Order of two Bloch levels at Γ in a face-centred cubic lattice with space group Fm3̄m

A particle in the infinite continuum has H = −∇² + V, with

V = −5 C₁ − 1.5 C₂ + 2.5 C₃
C₁ = cos x cos y cos z
C₂ = cos 2x + cos 2y + cos 2z
C₃ = cos 2x cos 2y cos 2z

Lengths are in units of a/2π and energies of (2πħ/a)²/2m, for a cube of side a. Reciprocal vectors G = (h, j, l) have integer entries that are all even or all odd, and |G|² = h² + j² + l².

At Bloch vector k = (0, 0, 0), sector A is even under (x, y, z) → (−x, y, z) and (−z, y, −x), and odd under (x, −y, z). Sector B is even under (−z, y, −x) and (y, x, z), and odd under (−x, y, z). Bound their lowest levels, E_A and E_B, and Δ = E_B − E_A. “+ cyclic” adds the two images, under x → y → z → x, of all the terms before it in its sum.

Bounds are rounded outwards (lower ones down, upper ones up). Percentages, and bounds on Δ for this V, come from the printed numbers.

Term by term V ≥ −(5×1 + 1.5×3 + 2.5×1) = −12, and subdividing the cell proves V ≥ v = −7.01.

Sector A has symmetrized waves of kinetic energy 3, 4, 8, …, of which eleven are needed.

function | kinetic energy t | mean square
f₁ = cos x sin y cos z | 3 | 1/8
f₂ = sin 2y | 4 | 1/2
f₃ = cos 2x sin 2y + sin 2y cos 2z | 8 | 1/2
f₄ = cos 3x sin y cos z + cos x sin y cos 3z | 11 | 1/4
f₅ = cos x sin 3y cos z | 11 | 1/8
f₆ = cos 2x sin 2y cos 2z | 12 | 1/8
f₇ = sin 4y | 16 | 1/2
f₈ = cos 3x sin 3y cos z + cos x sin 3y cos 3z | 19 | 1/4
f₉ = cos 3x sin y cos 3z | 19 | 1/8
f₁₀ = cos 2x sin 4y cos 2z | 24 | 1/8
f₁₁ = cos 3x sin 3y cos 3z | 27 | 1/8

C₁f₁ = (1/8) f₂ + (1/8) f₃ + (1/8) f₆
C₂f₁ = (1/2) f₁ + (1/2) f₄ + (1/2) f₅
C₃f₁ = −(1/8) f₁ − (1/8) f₄ + (1/8) f₅ + (1/8) f₈ − (1/8) f₉ + (1/8) f₁₁
Vf₁ = −1.0625 f₁ − 0.625 f₂ − 0.625 f₃ − 1.0625 f₄ − 0.4375 f₅ − 0.625 f₆ + 0.3125 f₈ − 0.3125 f₉ + 0.3125 f₁₁
C₁f₂ = (1/2) f₁ + (1/2) f₅
C₂f₂ = f₃ + (1/2) f₇
C₃f₂ = (1/2) f₁₀
Vf₂ = −2.5 f₁ − 1.5 f₃ − 2.5 f₅ − 0.75 f₇ + 1.25 f₁₀

So f₁ has energy θ = 3 − 1.0625 = 1.9375, and squared couplings (after normalization) w₂ = 0.625²×4 = 1.5625, w₃ = 0.625²×4 = 1.5625, w₄ = 1.0625²×2 = 2.2578125, w₅ = 0.4375² = 49/256, w₆ = 0.625² = 0.390625, w₈ = 0.3125²×2 = 0.1953125, w₉ = 0.3125² = 25/256 and w₁₁ = 0.3125² = 25/256. Orthogonal to f₁ and f₂, H ≥ t + v ≥ 8 − 7.01 = 0.99. So E = −0.99 is a lower bound if the Schur complement of H − E on f₁ and f₂ is nonnegative. Each other function lowers that by at most the product of its couplings over t + v − E, which leaves 1/8 × [[a, b], [b, c]], with
a = 2.9275 − 1.5625/1.98 − (627/256)/4.98 − 0.390625/5.98 − (75/256)/12.98 − (25/256)/20.98 ≥ 1.554
c = 19.96 − 9/1.98 − 6.25/4.98 − 2.25/9.98 − 1.5625/17.98 ≥ 13.847
|b| = |−2.5 − 3.75/1.98 − 1.09375/4.98| ≤ 4.614
As a > 0 and ac ≥ b², E_A ≥ −0.99. From above, f₁ + u f₂ has energy (1.9375 − 5 u + 16 u²)/(1 + 4 u²), and u = 0.24 gives E_A ≤ 1.35.

Sector B starts at t = 3, 11, 12, …, of which nine are needed.

function | t | mean square
g₁ = sin x sin y sin z | 3 | 1/8
g₂ = sin 3x sin y sin z + cyclic | 11 | 3/8
g₃ = sin 2x sin 2y sin 2z | 12 | 1/8
g₄ = sin 3x sin 3y sin z + cyclic | 19 | 3/8
g₅ = sin 4x sin 2y sin 2z + cyclic | 24 | 3/8
g₆ = sin 5x sin y sin z + cyclic | 27 | 3/8
g₇ = sin 3x sin 3y sin 3z | 27 | 1/8
g₈ = sin 5x sin 3y sin z + sin 5x sin y sin 3z + cyclic | 35 | 3/4
g₉ = sin 5x sin 3y sin 3z + cyclic | 43 | 3/8

C₁g₁ = (1/8) g₃
C₂g₁ = −(3/2) g₁ + (1/2) g₂
C₃g₁ = −(1/8) g₁ + (1/8) g₂ − (1/8) g₄ + (1/8) g₇
Vg₁ = 1.9375 g₁ − 0.4375 g₂ − 0.625 g₃ − 0.3125 g₄ + 0.3125 g₇
C₁g₂ = (3/8) g₃ + (1/8) g₅
C₂g₂ = (3/2) g₁ − g₂ + g₄ + (1/2) g₆
C₃g₂ = (3/8) g₁ − (1/4) g₂ + (1/8) g₄ + (1/8) g₆ − (1/8) g₈ + (1/8) g₉
Vg₂ = −1.3125 g₁ + 0.875 g₂ − 1.875 g₃ − 1.1875 g₄ − 0.625 g₅ − 0.4375 g₆ − 0.3125 g₈ + 0.3125 g₉

Here θ = 3 + 1.9375 = 4.9375, and w₂ = 0.4375²×3 = 147/256, w₃ = 0.625² = 0.390625, w₄ = 0.3125²×3 = 75/256 and w₇ = 0.3125² = 25/256. Keeping g₁ and g₂, with E = 4.07 below 12 − 7.01:
a = 0.8675 − 0.390625/0.92 − (75/256)/7.92 − (25/256)/15.92 ≥ 0.399
c = 23.415 − 3.515625/0.92 − (1083/256)/7.92 − 1.171875/12.92 − (147/256)/15.92 − 0.5859375/23.92 − (75/256)/31.92 ≥ 18.899
|b| = |−1.3125 − 1.171875/0.92 − (285/256)/7.92| ≤ 2.727
As a > 0 and ac ≥ b², E_B ≥ 4.07. From above, g₁ + u g₂ has energy (4.9375 − 2.625 u + 35.625 u²)/(1 + 3 u²), and u = 0.062 gives E_B ≤ 4.86.

So far 2.72 ≤ Δ ≤ 5.85, which already puts A lower. Now let P project on a sector's n functions of least kinetic energy, listed above or not. Ritz's upper bound ignores the rest. Schur's lower bound keeps the couplings to them, but lowers V to −7.01 among them. Aronszajn's lowers W = V + 7.01 ≥ 0 to WP(PWP)⁻¹PW, and also bounds the second level, which Temple's inequality needs.

sector | n | Ritz (upper) | Schur | Aronszajn | Temple | (upper − best lower)/splitting | time
A | 1 | 1.94 | −3.36 | −3.07 | no bound | 115% | 4 ms
A | 3 | 0.90 | −0.26 | 0.02 | −1.43 | 20% | 4 ms
A | 7 | 0.385 | 0.342 | 0.346 | 0.231 | 0.89% | 4 ms
A | 16 | 0.3574 | 0.3562 | 0.3562 | 0.3482 | 0.027% | 6 ms
A | 36 | 0.3564119 | 0.3564019 | 0.3564022 | 0.3562754 | 0.00022% | 9 ms
B | 1 | 4.94 | 3.48 | 3.55 | no bound | 32% | 2 ms
B | 3 | 4.779 | 4.679 | 4.687 | 4.636 | 2.1% | 2 ms
B | 7 | 4.73017 | 4.72942 | 4.72944 | 4.72695 | 0.017% | 2 ms
B | 17 | 4.7295843 | 4.7295831 | 4.7295831 | 4.7295732 | 2.7×10⁻⁵% | 3 ms

Hence 4.3731712 ≤ Δ ≤ 4.3731821, and A is lower. Among all the levels at this k (uncertified), E_A is shared by bands 2 to 4 and E_B is band 14.

First-order perturbation theory gives Δ = 3. Second order gives 1.9375 − 1.5625/1 − 1.5625/5 − (627/256)/8 − 0.390625/9 − (75/256)/16 − (25/256)/24 ≈ −0.309 for A, which is provably too low, by about 15% of |Δ|. For B it gives 4.9375 − (147/256)/8 − 0.390625/9 − (75/256)/16 − (25/256)/24 ≈ 4.800, which is provably too high, by about 1.6% of |Δ|.

With λV in place of V, the two unrounded second-order sums predict Δ ≈ 3 λ + 2.1094 λ².

λ | predicted | certified Δ
−1 | −0.891 | [−1.61, −1.60]
0.25 | 0.882 | [0.869, 0.870]
0.5 | 2.03 | [1.92, 1.93]
1 | 5.11 | [4.37, 4.38]
2 | 14.4 | [9.30, 9.31]
4 | 45.8 | [14.5, 14.6]